Onsager's bound for 32 line charges in an anisotropic harmonic trap

32 classical line charges (or point vortices) move in a plane, each of charge q = 1. A pair at distance r has the energy −qq′ ln r, and the trap gives each particle (x² + 4y²)/2. Enclose the lowest energy E₀.

Bounds are rounded outwards (lower ones down, upper ones up). Gaps come from the printed bounds.

Onsager's idea is to smear each charge over a disc of radius a. By Newton's theorem that can only lower the repulsions, and it adds the self-energy q²(1/8 − ½ ln a). The result is a charged fluid, whose energy is convex in its density, so it can't lie below the fluid's equilibrium.

The fluid. A uniform ellipse with charge Q = 32 and semi-axes X, Y has the inner field 2Q(x/X, y/Y)/(X + Y). To cancel the trap it needs X(X + Y) = 64 and Y(X + Y) = 16. So (X + Y)² = 80, X = 7.1554 and Y = 1.7889. Its energy is Q²[3/8 − ½ ln((X + Y)/2)] = 1024[3/8 − ¼ ln(20)] = −382.9075.

Smearing also raises a particle's trap energy by (5/8)qa². The two costs are least at a² = (2/5)q, when the disc has the fluid's density, and then total q²(3/8 − ½ ln a). So a = 0.6325, and with the unrounded a each particle costs 0.604073. Subtracting 19.3303 gives E₀ ≥ −402.238.

The best of 300 numerical descents gives −402.238 ≤ E₀ ≤ −402.030. Smearing adds 3.200 to each of its second moments Σqx², which the table compares with the fluid's.
axis | fluid's edge | farthest particle | fluid's moment | crystal's | smeared crystal's
x | 7.16 | 6.56 | 409.6 | 407.5 | 410.7
y | 1.79 | 1.19 | 25.60 | 22.12 | 25.32

Overlapping discs account for 17.8% of the gap (uncertified, from unrounded values): 49 pairs within 1.26, the closest at 1.05. The rest is the smeared crystal's energy above the fluid's. Relative to Σq² = 32, the gap is 0.65%. Other shapes, each at its best size, do no better:
smearing | lower bound | gap
hollow rings | −403.79 | 5.5%
Gaussian clouds | −402.856 | 2.6%